Rydberg blockade on a 3×3 array, at detuning Δ = 1

9 atoms sit on a square grid of spacing 1:
  1  2  3
  4  5  6
  7  8  9
A radius of 1.6 blockades 20 pairs: 1–2, 1–4, 1–5, 2–3, 2–4, 2–5, 2–6, 3–5, 3–6, 4–5, 4–7, 4–8, 5–6, 5–7, 5–8, 5–9, 6–8, 6–9, 7–8, 8–9. No such pair may be doubly excited. In units of half the Rabi frequency, H = −Σ σˣᵢ − Δk on the allowed configurations, where k counts excited atoms and Δ = 1. Bound the lowest energy E₀.

Bounds, including those on Hψ/ψ, ⟨k⟩ and the cliques' levels, are rounded outwards (lower ones down, upper ones up). Widths come from the printed bounds.

Keeping the blockade only inside the cliques {1,2,4}, {3}, {5,6,8,9}, {7} enlarges the space, which can only lower the energy. Each clique is then a superatom whose drive grows as √size, with lowest level −(1 + √(1 + 4×4))/2 > −2.562, −(1 + √(1 + 4×3))/2 > −2.303 and −(1 + √(1 + 4×1))/2 > −1.619, so E₀ ≥ −2.562 − 2.303 − 2×1.619 = −8.103.

Off-diagonal elements are ≤ 0, so E₀ ≥ min Hψ/ψ for any ψ > 0 (Barta). The N(k) configurations with k excitations leave at most F(k) atoms free to be excited. Take ψ = 0.92ᵏ. Then Hψ/ψ (last column) is lowest for an excited set that leaves the most free:
k | N | such a set | its free atoms | F | −k/0.92 − k − 0.92F ≥
0 | 1 | {} | {1…9} | 9 | −8.28
1 | 9 | {1} | {3,6,7,8,9} | 5 | −6.69
2 | 16 | {1,3} | {7,8,9} | 3 | −6.94
3 | 8 | {1,3,7} | {9} | 1 | −7.19
4 | 1 | {1,3,7,9} | {} | 0 | −8.35
So this ψ gives E₀ ≥ −8.35. From above, ψ = 1.3ᵏ weights the rows by N×1.69ᵏ ≈ 1, 15.2, 45.7, 38.6, 8.16. The unrounded weights give ⟨k⟩ ≥ 2.347, so E₀ ≤ −(1 + 2/1.3)⟨k⟩ ≤ −5.95.

Now let ψ be any function of k. Barta gives E₀ ≥ −7.16 if every ratio r(k) = ψ(k+1)/ψ(k) has F(k)r(k) ≤ 7.16 − k − k/r(k−1). Rounding each down:
  r(0) = 7.16/9 → 0.795
  r(1) = (7.16 − 1 − 1/0.795)/5 → 0.98
  r(2) = (7.16 − 2 − 2/0.98)/3 → 1.039
  r(3) = (7.16 − 3 − 3/1.039)/1 → 1.272
and finally 7.16 − 4 − 4/1.272 ≈ 0.015 ≥ 0. This is a tridiagonal eigenproblem with squared off-diagonals (k+1)F(k) = 9, 10, 9, 4. Rayleigh's upper bound replaces F(k) by its mean (k+1)N(k+1)/N(k), giving 9, 2²×16/9 ≈ 7.11, 3²×8/16 ≈ 4.50, 4²×1/8 ≈ 2.00.

Or each excited atom brings its own factor:
atoms | neighbours | factor | true occupation ≈
1, 3, 7, 9 | 1: {2,4,5} | 1.32 | 0.64
2, 4, 6, 8 | 2: {1,3,4,5,6} | 0.4 | 0.02
5 | 5: {1,2,3,4,6,7,8,9} | 0.17 | 0.001
Of the 35 configurations, none is worse than the first of these three:
  none excited, all free: −4×1.32 − 4×0.4 − 0.17 ≥ −7.050
  {1,3,7,9} excited, none free: −4 − 4/1.32 ≥ −7.031
  {1,6,7} excited, none free: −3 − 2/1.32 − 1/0.4 ≥ −7.016
So E₀ ≥ −7.050, against −8.35 with one factor.

Barta's and Rayleigh's bounds, each optimized separately, with parameters counted after symmetry and widths relative to the 2.6367 that driving provably gains below −4:
  ψ(k), from the two tridiagonal eigenvalues (4 parameters): [−7.1565, −6.0862], 41%
  a factor per excited atom (3 parameters): [−7.0323, −6.6283], 15%
  × a function of k (6 parameters): [−6.6855, −6.6341], 1.9%
  × a factor per free atom (7 parameters): [−6.6623, −6.6365], 0.98%
  × pair factors at distance 2 in the blockade graph (9 parameters): [−6.6379, −6.6367], 0.046%
  eigenvector (all 35 configurations): [−6.6368, −6.6367]

Elsewhere ψ(k) gives [−1.88, −1.78] at Δ = −4, [−5.10, −4.32] at Δ = 0, [−9.99, −9.05] at Δ = 2 and [−80.21, −80.10] at Δ = 20. For large Δ the ends approach −4Δ − 4/Δ and −4Δ − 2.00/Δ.